Building a superpotential for a sum of two powers in two dimensions, one function at a time

In the continuum in two dimensions, H = −∇² + V(r) (ħ = 1, mass ½), with V(r) = r^(3/2) − 4/√r. Bound the lowest level E with m = 0 and with |m| = 2 by factorizing H. Errors are relative to the kinetic energy.

Bounds are rounded outwards (lower ones down, upper ones up). Errors come from the printed numbers, unless stated otherwise.

For m = 0 and any φ(r), let A = d/dr − 1/(2r) + φ. On reduced radial functions H = A†A + L, where L = V + φ′ + φ/r − φ², so E ≥ inf L (Barta), as A†A ≥ 0. If the solution of Au = 0 has a finite norm and energy, it gives the upper bound ⟨L⟩. Maximizing inf L is a convex problem. Of 34 candidate terms, each step adds the one that does best and can be rounded and proved in interval arithmetic, with near ties going to the shorter formula. A few of the others, picked by rank, are compared with it, using unrounded and uncertified optima. The tables give each step's bounds, L at a few radii, and the time to round and prove the lower bound. Errors are measured from the middle of the node count's interval.

1. Alone, √(0.2 + r) leaves an error of 13%. Using a constant instead would make it 4.5 times as large, and using 1/(2 + r) instead would make it 6.8 times as large. With φ = 1.56√(0.2 + r), L = −4/√r − 0.48672 − 2.4336r + r^(3/2) + 1.56√(0.2 + r)/r + 0.78/√(0.2 + r) ≥ −3.68, tightest at r ≈ 0.18 and 2.1. Here u = √r exp(−1.04(0.2 + r)^(3/2)).
2. Adding r/(0.25 + r²) removes 63% of the error. That gain would be 93% as large with r/√(0.04 + r²), 45% with 1/(2 + r) and 1.4% with 1/√r. With φ = 1.49√(0.2 + r) + 0.072r/(0.25 + r²), L = −4/√r − 0.44402 − 2.2201r + r^(3/2) + 1.49√(0.2 + r)/r + 0.745/√(0.2 + r) − 0.21456r√(0.2 + r)/(0.25 + r²) + 0.144/(0.25 + r²) − 0.149184r²/(0.25 + r²)² ≥ −3.522, tightest at r ≈ 0.20 and 0.84. Here u = √r (0.25 + r²)^(−0.036) exp(−149(0.2 + r)^(3/2)/150).
3. Adding √r removes 14% of the error. That gain would be 91% as large with e^(−5r), 51% with r/√(4 + r²) and 11% with 1/√r. With φ = 1.2√(0.2 + r) + 0.1r/(0.25 + r²) + 0.29√r, L = −3.565/√r − 0.288 − 1.5241r + r^(3/2) + 1.2√(0.2 + r)/r − 0.696√r √(0.2 + r) + 0.6/√(0.2 + r) − 0.24r√(0.2 + r)/(0.25 + r²) + 0.2/(0.25 + r²) − 0.058r^(3/2)/(0.25 + r²) − 0.21r²/(0.25 + r²)² ≥ −3.509, tightest at r ≈ 0.13 and 0.92.
4. Adding e^(−r) removes 96% of the error. That gain would be 95% as large with 1/(1 + r). With φ = −1.08√(0.2 + r) − 0.004r/(0.25 + r²) + 2.668√r + 0.4837e^(−r), φ′ = −0.54/√(0.2 + r) + 0.016(1 + 2r)(2r − 1)/(1 + 4r²)² + 1.334/√r − 0.4837e^(−r) and L ≥ −3.4311, tightest at r ≈ 0.19 and 0.80.
5. Adding r e^(−0.5r) removes 94% of the error. That gain would be 97% as large with 1/(2 + r). With φ = −1.018√(0.2 + r) − 0.00197r/(0.25 + r²) + 2.6603√r + 0.4557e^(−r) − 0.0796r e^(−0.5r), φ′ = −0.509/√(0.2 + r) + 0.00788(1 + 2r)(2r − 1)/(1 + 4r²)² + 1.33015/√r − 0.4557e^(−r) + 0.0398(r − 2)e^(−0.5r) and L ≥ −3.42789, tightest at r ≈ 0.19 and 0.54.

A validated node count gives −3.42766701 < E < −3.42766700, with a kinetic energy near 1.93.
step | lower | error | upper | error | L(0.04) | L(0.26) | L(0.58) | L(1) | L(2) | time
1 | −3.68 | 13% | −3.4231 | 0.24% | 0.12 | −3.61 | −3.45 | −3.50 | −3.67 | 20 ms
2 | −3.522 | 4.9% | −3.4233 | 0.23% | −0.204 | −3.514 | −3.518 | −3.520 | −3.426 | 40 ms
3 | −3.509 | 4.2% | −3.4256 | 0.11% | −1.543 | −3.437 | −3.491 | −3.508 | −3.400 | 70 ms
4 | −3.4311 | 0.18% | −3.427646 | 0.0011% | −3.4091 | −3.4305 | −3.4301 | −3.4298 | −3.3624 | 0.1 s
5 | −3.42789 | 0.012% | −3.42766634 | 0.000034% | −3.42751 | −3.42787 | −3.42788 | −3.42773 | −3.41929 | 0.2 s

Refitting without one term multiplies the final unrounded error by 140 (√(0.2 + r)), 4.6 (r/(0.25 + r²)), 380 (√r), 290 (e^(−r)) and 15 (r e^(−0.5r)). At step 3 the dual optimum (uncertified), the lowest-energy distribution that these terms can't rule out, puts probabilities 0.268 and 0.732 at r ≈ 0.135 and 0.843. Its ⟨r⟩ ≈ 0.653 and ⟨V⟩ ≈ −5.53 compare with the true 0.647 and −5.36.

For |m| = 2, L = V + φ′ + 5φ/r − φ².

1. Alone, √r leaves an error of 6.9%. Using √(0.5 + r) instead would make it 1.6 times as large, and using a constant instead would make it 3.6 times as large. With φ = 1.2√r, L = 2.6/√r − 1.44r + r^(3/2) ≥ 1.76, tightest at r ≈ 1.8. Here u = r^(5/2) exp(−0.8r^(3/2)).
2. Adding r e^(−r) removes 91% of the error. That gain would be 95% as large with r/√(0.25 + r²). With φ = 1.37√r − 0.78r e^(−r), L = 3.535/√r − 1.8769r + r^(3/2) − 4.68e^(−r) + 0.78r e^(−r) + 2.1372r^(3/2) e^(−r) − 0.6084r²e^(−2r) ≥ 1.924, tightest at r ≈ 1.1 and 2.1. Here u = r^(5/2) exp(−137r^(3/2)/150 − 0.78e^(−r) − 0.78r e^(−r)).
3. Adding r e^(−4r²) removes 30% of the error. That gain would be 167% as large with r^(3/4) (which couldn't be rounded and proved). With φ = 1.374√r − 0.803r e^(−r) − 0.2r e^(−4r²), L = 3.557/√r − 1.887876r + r^(3/2) − 4.818e^(−r) + 0.803r e^(−r) + 2.206644r^(3/2) e^(−r) − 0.644809r²e^(−2r) − 1.2e^(−4r²) + 0.5496r^(3/2) e^(−4r²) + 1.6r²e^(−4r²) − 0.3212r²e^(−r(1 + 4r)) − 0.04r²e^(−8r²) ≥ 1.929, tightest at r ≈ 1.1 and 2.2.

A validated node count gives 1.940894 < E < 1.940895, with a kinetic energy near 2.62.
step | lower | error | upper | error | L(0.6) | L(1.2) | L(1.7) | L(2.4) | L(3) | time
1 | 1.76 | 6.9% | 1.953 | 0.46% | 2.96 | 1.96 | 1.76 | 1.94 | 2.38 | 8 ms
2 | 1.924 | 0.64% | 1.94133 | 0.017% | 2.070 | 1.928 | 1.931 | 1.933 | 2.029 | 20 ms
3 | 1.929 | 0.45% | 1.94126 | 0.014% | 1.934 | 1.930 | 1.936 | 1.935 | 2.023 | 50 ms

At step 2 the dual optimum (uncertified), the lowest-energy distribution that these terms can't rule out, puts probabilities 0.3239 and 0.6761 at r ≈ 1.037 and 2.135. Its ⟨r⟩ ≈ 1.78 and ⟨V⟩ ≈ −0.672 compare with the true 1.77 and −0.680.

These factorizations alone put the excitation energy between 5.356 and 5.370.